The order of the levels of a charge with two screening lengths

In the continuum in three dimensions, H = −½∇² + V(r) in atomic units, with V(r) = −(30e^(−r) + 2e^(−10r))/r. A level's label starts with its number of radial nodes plus ℓ + 1. In what order do the lowest levels come, and how short a proof does each step have?

Bounds are rounded outwards (lower ones down, upper ones up), and each staircase's heights away from the curve that it bounds, sometimes with an extra margin. Gaps between levels come from the printed numbers.

At a fixed energy ε, w = √r times the radial function obeys w″ = Qw in the variable ln r, with Q = (ℓ + ½)² + 2r²(V − ε). By Sturm's theorem its zeros count the sector's levels below ε, and raising Q can only remove zeros. So a staircase above Q can prove that one level is below ε, and a staircase below Q that the next is above. The table lists consecutive levels from a validated integration, with the running number of states, not counting spin. It then gives the gap to the next level, between the middles of their intervals and relative to the lower one's binding energy, a separating ε, and the fewest steps found for the two staircases, with at most 60 each and round radii.

level | E between | states | gap | ε | steps
1s | −466.6 and −466.5 | 1 | 80% | −204 | 5 + 4
2s | −91.18 and −91.17 | 2 | 1.6% | – | none found
2p | −89.73 and −89.72 | 5 | 70% | −59 | 6 + 6
3s | −27.295 and −27.294 | 6 | 2.7% | – | none found
3p | −26.564 and −26.563 | 9 | 4.9% | – | none found
3d | −25.26 and −25.25 | 14 | 68% | −17 | 6 + 9
4s | −8.135 and −8.134 | 15 | 5.1% | – | none found
4p | −7.718 and −7.717 | 18 | 10% | – | none found
4d | −6.948 and −6.947 | 23 | – | – | –

On a step of height ±k², let a be k times its length in ln r. Then y = w′/w becomes k(y + k tanh a)/(k + y tanh a) for +k², and k(y − k tan a)/(k + y tan a) for −k². A finite first step starts w at y = k, and the last step adds a zero if it's entered with y < −k. A wall is an infinitely high step, which starts w at zero or ends the count. Each row gives the radius where a step ends, its height (proved in interval arithmetic), a, the new y and the zeros so far. The proof itself uses unrounded a and y.

For 1s < −204, Q = 0.25 + 408r² − 60r e^(−r) − 4r e^(−10r), and a staircase above Q must give at least one zero:
r | height | a | y | zeros
0.011 | 0.26 | – | 0.5099 | 0
0.026 | −0.39 | 0.5372 | 0.09280 | 0
0.105 | −1.07 | 1.444 | −4.706 | 0
0.205 | 7.28 | 1.805 | 3.296 | 1
∞ | wall | – | – | 1

For 2s > −204, Q = 0.25 + 408r² − 60r e^(−r) − 4r e^(−10r), and a staircase below Q must give at most one zero:
r | height | a | y | zeros
0.0032 | 0.05 | – | 0.2236 | 0
0.013 | −0.5 | 0.9912 | −0.5776 | 0
0.16 | −1.82 | 3.386 | −1.024 | 1
∞ | 2.38 | – | k ≈ 1.543 | 1

For 2p < −59, Q = 2.25 + 118r² − 60r e^(−r) − 4r e^(−10r), and a staircase above Q must give at least one zero:
r | height | a | y | zeros
0.054 | 2.26 | – | 1.503 | 0
0.099 | −0.6 | 0.4695 | 0.5595 | 0
0.25 | −2.12 | 1.349 | −2.180 | 0
0.34 | 1.33 | 0.3546 | −5.014 | 0
0.55 | 18.9 | 2.091 | 6.720 | 1
∞ | wall | – | – | 1

For 3s > −59, Q = 0.25 + 118r² − 60r e^(−r) − 4r e^(−10r), and a staircase below Q must give at most two zeros:
r | height | a | y | zeros
0.0033 | 0.04 | – | 0.2000 | 0
0.01 | −0.37 | 0.6744 | −0.2267 | 0
0.022 | −1.06 | 0.8118 | −1.709 | 0
0.084 | −3.7 | 2.577 | −0.3140 | 1
0.39 | −5.08 | 3.460 | −1.109 | 2
∞ | 2.32 | – | k ≈ 1.523 | 2

For 3d < −17, Q = 6.25 + 34r² − 60r e^(−r) − 4r e^(−10r), and a staircase above Q must give at least one zero:
r | height | a | y | zeros
0.145 | 6.26 | – | 2.502 | 0
0.245 | −0.69 | 0.4357 | 0.8806 | 0
0.51 | −3.29 | 1.330 | −2.185 | 0
0.66 | 0.59 | 0.1980 | −4.582 | 0
0.95 | 14.9 | 1.406 | 22.09 | 1
∞ | wall | – | – | 1

For 4s > −17, Q = 0.25 + 34r² − 60r e^(−r) − 4r e^(−10r), and a staircase below Q must give at most three zeros:
r | height | a | y | zeros
0.00225 | 0.1 | – | 0.3162 | 0
0.007 | −0.2 | 0.5076 | 0.04844 | 0
0.0135 | −0.6 | 0.5087 | −0.3706 | 0
0.025 | −1.3 | 0.7026 | −1.843 | 0
0.077 | −4 | 2.250 | 0.2963 | 1
0.12 | −5.8 | 1.069 | −3.340 | 1
0.67 | −10.5 | 5.573 | −0.2929 | 3
0.91 | −5.1 | 0.6914 | −2.422 | 3
∞ | 6.4 | – | k ≈ 2.530 | 3